Choosing N-representability conditions beyond P, Q and G: 6 electrons in 7 orbitals of AlN at 1.69 Å

AlN, with its nuclei 1.69 Å apart along z. We keep 6 electrons in 7 localized RHF/cc-pVDZ orbitals, and freeze the other 14. Filled in the mean field: 1 = σ(Al–N), 2 = πx(Al–N), 3 = πy(Al–N). Empty: 4 = πx*(Al–N), 5 = πy*(Al–N), 6 = σ*(Al–N), 7 = σ*′(Al–N).

H = Σ h_pq E_pq + ½ Σ (pq|rs)(E_pq E_rs − δ_qr E_ps), where E_pq = a_p†a_q + b_p†b_q, and a and b annihilate up and down electrons. Our bounds are for this finite model, defined by these rounded integrals, with h_pq = h_qp, (pq|rs) = (qp|rs) = (rs|pq) and all others zero. Repulsion integrals under 5 were replaced by their mean field. All energies are in millihartree.
h11 = −1885, h22 = −2544, h33 = −2544, h44 = −1585, h55 = −1585, h66 = −1567, h77 = −2509, h16 = −169, h17 = 444, h24 = 337, h35 = 337, h67 = −223
(11|11) = 337, (11|22) = 300, (11|33) = 300, (11|44) = 305, (11|55) = 305, (11|66) = 302, (11|77) = 324, (22|22) = 568, (22|33) = 514, (22|44) = 311, (22|55) = 294, (22|66) = 342, (22|77) = 515, (33|33) = 568, (33|44) = 294, (33|55) = 311, (33|66) = 342, (33|77) = 515, (44|44) = 309, (44|55) = 279, (44|66) = 286, (44|77) = 304, (55|55) = 309, (55|66) = 286, (55|77) = 304, (66|66) = 314, (66|77) = 346, (77|77) = 586
(12|12) = 15, (13|13) = 15, (14|14) = 54, (15|15) = 54, (16|16) = 36, (17|17) = 90, (23|23) = 27, (24|24) = 65, (25|25) = 6, (26|26) = 19, (27|27) = 25, (34|34) = 6, (35|35) = 65, (36|36) = 19, (37|37) = 25, (45|45) = 15, (46|46) = 21, (47|47) = 14, (56|56) = 21, (57|57) = 14, (67|67) = 43
(11|16) = 5, (11|17) = 10, (22|16) = 46, (22|17) = −119, (22|24) = −122, (22|35) = −106, (22|67) = 79, (33|16) = 46, (33|17) = −119, (33|24) = −106, (33|35) = −122, (33|67) = 79, (44|16) = 19, (44|24) = −5, (44|35) = −10, (44|67) = 8, (55|16) = 19, (55|24) = −10, (55|35) = −5, (55|67) = 8, (66|16) = 19, (66|17) = −16, (66|24) = −24, (66|35) = −24, (66|67) = 24, (77|16) = 25, (77|17) = −137, (77|24) = −112, (77|35) = −112, (77|67) = 87
(12|14) = 12, (12|26) = 9, (12|27) = −11, (12|46) = 5, (12|47) = 10, (13|15) = 12, (13|36) = 9, (13|37) = −11, (13|56) = 5, (13|57) = 10, (14|26) = 11, (14|27) = 6, (14|46) = 16, (14|47) = 16, (15|36) = 11, (15|37) = 6, (15|56) = 16, (15|57) = 16, (16|17) = −22, (16|67) = 15, (17|24) = 57, (17|35) = 57, (17|67) = −45, (23|25) = −8, (23|34) = −8, (23|45) = 9, (24|35) = 52, (24|67) = −34, (25|34) = 6, (26|46) = 5, (27|47) = −9, (35|67) = −34, (36|56) = 5, (37|57) = −9

How cheaply can we bound the energy E of the lowest singlet to within 3? The variational 2-RDM (two-electron reduced density matrix) lower bound, or bootstrap, is a semidefinite program. Its unknowns are the one- and two-body moments (expectation values), and it minimizes ⟨H⟩ under conditions that the true state meets. The moments that it finds, the minimizer, need not be those of any state. They can be taken real, and averaged over spin rotations and the changes of orbitals' signs that leave H unchanged. We start with the sum rules ⟨N⟩ = 6, ⟨E_pq N⟩ = 6⟨E_pq⟩ and ⟨S²⟩ = 0, and with ⟨O†O⟩ ≥ 0 for every O that removes two electrons (the P condition), adds two (Q) or moves one (G). At each step we try further conditions, going on to larger ones, up to a limit, if none gains much. We shortlist them by their results, and from that list keep the cheapest that meets the target, or else the cheapest that gains at least three quarters as much as the best.

For orbital 1, say, n1 = E11, m1 = 2 − n1, S1 is its spin, and z1, s1 and d1 project on zero, single and double occupation. A configuration lists the number of electrons in each orbital. The upper bound comes from a trial state, here the lowest singlet eigenvector, at −8260.20. Its main configurations, with their weights rounded down, are 2220000 59.5%, 1220001 10.5%, 1121001 7.2%, 1210101 7.2%, 2121000 3.2%, 2210100 3.2%. Numbers are computed in floating point unless they are called proved. Proved bounds are rounded outwards. Unproved energies and gains can be off by 1 in their last digit, as we round them so that they add up. Working uses the printed numbers, an expectation value given without working uses the unrounded moments, and a 0 may be a small number rounded.

Step 1. P, Q and G give −8278.73, which leaves a gap of 18.53. We show a few of the moments, rounded, in units of 10⁻³. We mostly pick ones that differ a lot from the trial state's, or that a test below depends on.
moment | meaning | trial state | minimizer
d4 | πx*(Al–N) doubly occupied | 14 | 26
n7 | electrons in σ*′(Al–N) | 367 | 479
m2n5 | holes in πx(Al–N) times electrons in πy*(Al–N) | 22 | 49
m3n5 | holes in πy(Al–N) times electrons in πy*(Al–N) | 165 | 219
S1·S4 | spin correlation of σ(Al–N) and πx*(Al–N) | 19 | 30
S2·S7 | spin correlation of πx(Al–N) and σ*′(Al–N) | 19 | −19
E42E53 | electrons from πx(Al–N) to πx*(Al–N) and from πy(Al–N) to πy*(Al–N) | −154 | −226
Against the trial state, the minimizer changes the terms of H that move no electrons by +4.7. Among the others, it saves most on moving two electrons from πx(Al–N) and πy(Al–N) to πx*(Al–N) and πy*(Al–N) (−7.4), then an electron from σ(Al–N) to σ*′(Al–N) (−4.3), then a pair from σ(Al–N) to πx*(Al–N) (−3.6).
With K = n4 + n5 + n6 + n7 electrons excited, ⟨K(K − 1)⟩/⟨K⟩ would be 1 for double excitations alone. It is 0.93 in the trial state and 1.25 in the minimizer, whose excitations come in larger bunches.

Erdahl's T1 condition is ⟨O†O + OO†⟩ ≥ 0 for any sum O of products of three annihilators. The three-body terms cancel. T2 is like T1, but for products of a creator followed by two annihilators. The negative eigenvalues of the whole T1 matrix, over spin orbitals, add up to −675 in those units, with most weight on products of the orbitals 147 (9%), 157 (9%), 234 (9%) and 235 (9%). Those of T2 add up to −2718, led by 2†17 (3%), 3†17 (3%), 7†24 (3%) and 7†35 (3%).

To find the numbered tests, we scan thousands of simple inequalities at the minimizer, and pick a few that it breaks, favouring short ones with a large estimated gain. For contrast, we sometimes add one that it meets.

(1) The spin of σ(Al–N) can couple to πx*(Al–N) only while that holds one electron, and S1·S4 is −¾ in a singlet and ¼ in a triplet. So S1·S4 ≤ ¼ s4.
⟨¼ s4 − S1·S4⟩ = ¼(104) − 30 = −4, which is impossible. The trial state gives 11.3. Mixing in 4/15.3 ≈ 26% of the trial state would repair it, so alone it can close at most that much of the gap.

(2) An orbital that is empty or doubly occupied acts as a spin ½ (Anderson's pseudospin), which adding a pair flips. W = ¼[(n5 − 1)(n7 − 1) + (E57² + E75²)] is a product of the pseudospins of πy*(Al–N) and σ*′(Al–N). It is ¼ or −¾ if neither is singly occupied, and otherwise 0. So W ≤ ¼(1 − s7).
⟨¼(1 − s7) − W⟩ = ⟨¼ n5 + ½ d7 − ¼ n5n7 − ½ E75²⟩ = ¼(156) + ½(55) − ¼(143) − ½(48) = 6.75, so it holds. The trial state gives 22.

(3) An odd number of electrons in πx(Al–N), πy(Al–N) and πy*(Al–N) leaves a net spin. With Y = m2 + m3 − n5 − 1 and T = S2 + S3 + S5, Y + 2Tz is odd, so its square is at least 1, and averaging over rotations gives 3Y² + 4T² ≥ 3.
⟨Y²⟩ = ⟨1 − m2 − m3 + 3 n5 + 2 z2 + 2 z3 + 2 d5 + 2 m2m3 − 2 m2n5 − 2 m3n5⟩ = 1000 − 225 − 225 + 3(156) + 2(23) + 2(23) + 2(26) + 2(34) − 2(49) − 2(219) = 694
⟨T²⟩ = ⟨¾ s2 + ¾ s3 + ¾ s5 + 2 S2·S3 + 2 S2·S5 + 2 S3·S5⟩ = ¾(180) + ¾(180) + ¾(104) + 2(−10) + 2(2) + 2(−66) = 200
⟨3Y² + 4T² − 3⟩ = 3(694) + 4(200) − 3000 = −118, which is impossible. The trial state gives 197. So alone it can close at most 118/315 ≈ 37% of the gap.

Braces limit O to some orbitals. Three sets in braces give the orbitals for each of O's three factors. Doublet or quartet limits O to that spin. We can ask that a few orbitals have a positive reduced density matrix, with only the electron numbers and spins that the other orbitals can complete. Its higher moments are new unknowns, shared with any other condition on those orbitals. A triangle inequality says that the probabilities of an occupation pattern on three spin orbitals and of its opposite have a nonnegative sum.
A condition's cost is its number of Lagrange multipliers: one for an equation or inequality, and r(r + 1)/2 for each spin block with r rows, which makes 3724 for P, Q and G. Its least eigenvalue is that of its matrix at the current minimizer, in the moments' units, with a row for each distinct product of operators. Its gain is the rise in the bound when we add it and solve again. A density matrix has a row for each allowed state. Higher moments are chosen to make the least eigenvalue as large as possible, even where kept conditions share them.
To search for good orbitals for a type of condition, we estimate the gains of many choices, solve with up to three of the most promising, and list the best. Other candidates may just take the orbitals of a numbered test. In all we solve with 17 conditions, and list 10.
condition | cost | least eigenvalue | gain
(1) alone | 1 | – | 0.06
(3) alone | 1 | – | 0.08
(1) for every choice of orbitals | 42 | – | 0.18
density matrix of {2,3,5} | 105 | −0.67 | 0.18
T2 on {1,2,4} | 423 | −11 | 0.20
quartet T1 | 630 | −7.7 | 1.07
all triangle inequalities | 728 | −13 | 0.30
T1 on {2,4}{2,3,7}{1,2,3,5,7} | 808 | −23 | 1.98
T1 on {1,2,4,5,7} | 875 | −31 | 2.01
density matrix of {1,2,3,7} | 902 | −0.74 | 3.62
We keep the density matrix of {1,2,3,7}, and the gap falls to 14.91.

Step 2.
moment | meaning | trial state | minimizer
m3n5 | holes in πy(Al–N) times electrons in πy*(Al–N) | 165 | 208
n4n5 | electrons in πx*(Al–N) times electrons in πy*(Al–N) | 21 | 54
S2·S7 | spin correlation of πx(Al–N) and σ*′(Al–N) | 19 | −2
S3·S7 | spin correlation of πy(Al–N) and σ*′(Al–N) | 19 | −2
E42E53 | electrons from πx(Al–N) to πx*(Al–N) and from πy(Al–N) to πy*(Al–N) | −154 | −218
⟨K(K − 1)⟩/⟨K⟩ is 1.17, against 0.93 in the trial state.

The negative eigenvalues of T1 add up to −423, led by 124 (7%), 135 (7%), 247 (5%) and 357 (5%). Those of T2 add up to −1846, led by 7†24 (3%), 7†35 (3%), 4†35 (3%) and 5†24 (3%).

(4) This tests the amplitude for moving two electrons from πy(Al–N) and πx*(Al–N) to πx(Al–N) and πy*(Al–N) with the T2 operators u = E45a3, v = E23a3 and w = E43a5, writing (u,v) for ⟨u†v + vu†⟩.
(u,u) = ⟨n5 + ½ m3n4 − ½ m3n5 − ½ n4n5 − 2 S4·S5⟩ = 157 + ½(39) − ½(208) − ½(54) − 2(1) = 43.5
(v,v) = ⟨½ m2 + z3 − ½ m2m3⟩ = ½(200) + 27 − ½(50) = 102
(w,w) = ⟨n5 + ½ m3n4 − ½ m3n5 − ½ n4n5 − 2 S3·S4⟩ = 157 + ½(39) − ½(208) − ½(54) − 2(5) = 35.5
(u,v) = ⟨½ E23E54⟩ = ½(−151) = −75.5
(u,w) = ⟨−½ n5 − ¼ m3n4 + ¼ m3n5 + ¼ n4n5 + S3·S4 − S3·S5 + S4·S5⟩ = −½(157) − ¼(39) + ¼(208) + ¼(54) + 5 − (−74) + 1 ≈ 57
(v,w) = ⟨−½ E23E54 − ½ E53E24⟩ = −½(−151) − ½(243) = −46
For O = 2u + v − w, (O,O) = 4(43.5) + 102 + 35.5 + 4(−75.5) − 4(57) − 2(−46) = −126.5, which is impossible. The trial state gives 100. So alone it can close at most 126.5/226.5 ≈ 56% of the gap.

T2′ extends T2 by letting each of its two squares add its own single annihilators, on any of the same orbitals, to O.
We solve with 25 conditions, and list 12. From a long list like this one we also drop some at random, but never the best of all.
condition | cost | least eigenvalue | gain
(4) alone | 1 | – | 0.29
T2′ on {2,4}†{3}{3,5} | 108 | −11 | 0.42
density matrices of {2,4,5}, {2,4,7}, {3,4,5} and {3,5,7} | 420 | −0.77 | 0.97
T2 on {3,4,5} | 423 | −9.8 | 0.19
T1 on {1,2,3,4,5} | 875 | −9.6 | 0.83
density matrix of {1,2,4,7} | 902 | −0.42 | 2.41
density matrices of {1,2,4,7} and {2,3,4,5} | 1804 | −0.42 | 3.48
T2′ on {4,5,6,7}†{4,5}{1,2,3} | 2253 | −8.7 | 0.64
T1 on {1,2,3,4,5,7} | 2695 | −21 | 2.17
T2 on {1,2,4,5,7}†{1,3,7}{1,4,5,7} | 6085 | −12 | 0.91
all of T1 | 6958 | −22 | 3.44
quartet T2 | 10878 | −16 | 3.85
We keep the density matrices of {1,2,4,7} and {2,3,4,5}, and the gap falls to 11.43.

Step 3. The unit is now 10⁻⁴.
moment | meaning | trial state | minimizer
m3 | holes in πy(Al–N) | 1558 | 1986
m3n7 | holes in πy(Al–N) times electrons in σ*′(Al–N) | 1259 | 1856
S3·S7 | spin correlation of πy(Al–N) and σ*′(Al–N) | 190 | 101
E42E53 | electrons from πx(Al–N) to πx*(Al–N) and from πy(Al–N) to πy*(Al–N) | −1543 | −2009
E71E53 | electrons from σ(Al–N) to σ*′(Al–N) and from πy(Al–N) to πy*(Al–N) | −3937 | −4422
⟨K(K − 1)⟩/⟨K⟩ is 1.10, against 0.93 in the trial state.

The negative eigenvalues of T1 add up to −1999, led by 335 (6%), 235 (6%), 147 (6%) and 236 (5%). Those of T2 add up to −9926, led by 7†35 (4%), 3†17 (3%), 5†35 (3%) and 7†15 (3%).

condition | cost | least eigenvalue | gain
density matrices of {1,2,5}, {1,3,5}, {1,6,7} and {3,5,7} | 420 | −5.2 | 1.15
all of T1 | 6958 | −142 | 1.68
T2 on {1,3,5,6,7} | 9150 | −143 | 1.31
quartet T2 | 10878 | −111 | 2.57
We keep quartet T2, and the gap falls to 8.86.

Step 4.
moment | meaning | trial state | minimizer
m2 | holes in πx(Al–N) | 1558 | 1892
m3 | holes in πy(Al–N) | 1558 | 1908
n7 | electrons in σ*′(Al–N) | 3675 | 4112
E53 | an electron from πy(Al–N) to πy*(Al–N) | 2725 | 2647
E42E53 | electrons from πx(Al–N) to πx*(Al–N) and from πy(Al–N) to πy*(Al–N) | −1543 | −2099
Against the trial state, the minimizer changes the terms of H that move no electrons by +9.9. Among the others, it saves most on moving two electrons from πx(Al–N) and πy(Al–N) to πx*(Al–N) and πy*(Al–N) (−5.4), then an electron from πy(Al–N) to πy*(Al–N) (−3.4), then an electron from σ*(Al–N) to σ*′(Al–N) (−3.3).

The negative eigenvalues of T1 add up to −310, led by 115 (12%), 114 (10%), 335 (9%) and 224 (7%). Those of T2 add up to −1563, led by 5†35 (7%), 1†17 (5%), 5†57 (3%) and 5†15 (3%).

We solve with 7 conditions, and list 6.
condition | cost | least eigenvalue | gain
density matrices of {1,2,5}, {1,2,6}, {1,3,4} and {1,3,5} | 420 | −2.6 | 0.40
quartet T1 | 630 | 5.9 | 0.00
density matrix of {1,3,5,7} | 902 | −1.4 | 1.24
T1 on {1,2,3,4,5,7} | 2695 | −16 | 0.04
all of T1 | 6958 | −42 | 0.35
T2 on {1,2,3,4,5,7}†{1,4,5,7}{1,2,3,4,5,6,7} | 34806 | −76 | 2.61
We keep T2 on {1,2,3,4,5,7}†{1,4,5,7}{1,2,3,4,5,6,7}, and the gap falls to 6.25.

Step 5.
moment | meaning | trial state | minimizer
m2 | holes in πx(Al–N) | 1558 | 1821
m3 | holes in πy(Al–N) | 1558 | 1886
n7 | electrons in σ*′(Al–N) | 3675 | 4161
E76 | an electron from σ*(Al–N) to σ*′(Al–N) | −87 | −187
E42E53 | electrons from πx(Al–N) to πx*(Al–N) and from πy(Al–N) to πy*(Al–N) | −1543 | −1841

The negative eigenvalues of T1 add up to −106, led by 335 (21%), 224 (12%), 235 (8%) and 147 (7%). Those of T2 add up to −494, led by 5†35 (6%), 4†24 (6%), 5†55 (3%) and 4†44 (3%).

condition | cost | least eigenvalue | gain
density matrices of {1,2,5}, {1,2,6}, {1,3,4} and {1,3,5} | 420 | −0.34 | 0.10
density matrix of {1,3,5,7} | 902 | −0.51 | 0.28
all of T1 | 6958 | −26 | 0.11
T2′ on {1,3,4,5,6,7}†{1,2,3,5,7}{1,2,3,4,5,7} | 29295 | −62 | 2.00
We keep T2′ on {1,3,4,5,6,7}†{1,2,3,5,7}{1,2,3,4,5,7}, and the gap falls to 4.25.

Step 6.
moment | meaning | trial state | minimizer
m2 | holes in πx(Al–N) | 1558 | 1733
m3 | holes in πy(Al–N) | 1558 | 1721
n7 | electrons in σ*′(Al–N) | 3675 | 3848
E53 | an electron from πy(Al–N) to πy*(Al–N) | 2725 | 2692
E71 | an electron from σ(Al–N) to σ*′(Al–N) | −3774 | −3765

The negative eigenvalues of T1 add up to −49, led by 335 (19%), 224 (13%), 177 (9%) and 235 (5%). Those of T2 add up to −235, led by 5†35 (5%), 4†24 (3%), 6†56 (3%) and 1†12 (3%).

We solve with 6 conditions, and list 5.
condition | cost | least eigenvalue | gain
quartet T1 | 630 | 5.0 | 0.00
density matrix of {1,2,3,4} | 902 | 0.13 | 0.10
density matrix of {1,3,5,7} | 902 | −0.24 | 0.11
all of T1 | 6958 | −9.6 | 0.04
T2′ on {1,4,5,6,7}†{1,3,4,5,6,7}{1,2,3,4,5,6,7} | 37950 | −7.0 | 0.11
We keep the density matrix of {1,3,5,7}, and the gap falls to 4.14.

Step 7.
moment | meaning | trial state | minimizer
m2 | holes in πx(Al–N) | 1558 | 1741
m3 | holes in πy(Al–N) | 1558 | 1692
S1·S2 | spin correlation of σ(Al–N) and πx(Al–N) | −357 | −412
E53 | an electron from πy(Al–N) to πy*(Al–N) | 2725 | 2703
E71 | an electron from σ(Al–N) to σ*′(Al–N) | −3774 | −3772
Against the trial state, the minimizer changes the terms of H that move no electrons by +9.0. Among the others, it saves most on moving an electron from σ(Al–N) to σ*′(Al–N) (−3.5), then an electron from πy(Al–N) to πy*(Al–N) (−2.7), then an electron from πx(Al–N) to πx*(Al–N) (−2.5).

The negative eigenvalues of T1 add up to −34, led by 224 (22%), 335 (13%), 147 (6%) and 235 (5%). Those of T2 add up to −215, led by 5†35 (5%), 4†24 (4%), 6†56 (3%) and 4†26 (3%).

condition | cost | least eigenvalue | gain
density matrices of {1,2,5}, {1,2,6}, {1,3,4} and {1,3,6} | 420 | 0.31 | 0.00
quartet T1 | 630 | 5.5 | 0.00
all triangle inequalities | 728 | 11 | 0.00
T2′ on {1,4,5,6,7}†{1,3,4,5,6,7}{1,2,3,4,5,6,7} | 37950 | −7.1 | 0.14
all of T2 | 69874 | −23 | 1.83
We keep all of T2, and the gap falls to 2.31.

These seven additions cost 148461, and meet the target. Leaving out each addition in turn would lose 0.05, 0.08, 0.00, 0.00, 0.00, 0.07 and 1.83. So T2 on {1,2,3,4,5,7}†{1,4,5,7}{1,2,3,4,5,6,7}, the costliest that the target can spare, could now be dropped, which would save 34806 and leave a gap of 2.31. For comparison, P, Q and G would leave 12.30 with all of T1 at a cost of 6958, or 2.44 with all of T2′ at a cost of 74781.

For the conditions that we kept, the Lagrange multipliers write H as a constant plus terms with nonnegative expectation values (a sum-of-squares certificate, too long to print). Rounding them and the trial state, checking in exact arithmetic and rounding the result outwards proves −8262.52 ≤ E ≤ −8260.20.
Evaluating the certificate in the trial state shows where the remaining gap is, rounded so as to add up: 0.06 in P, 0.07 in Q, 0.01 in G, 0.03 in the density matrix of {1,2,3,7}, 0.14 in the density matrices of {1,2,4,7} and {2,3,4,5}, 0.11 in the density matrix of {1,3,5,7} and 1.89 in all of T2. The other conditions have under 0.01 each.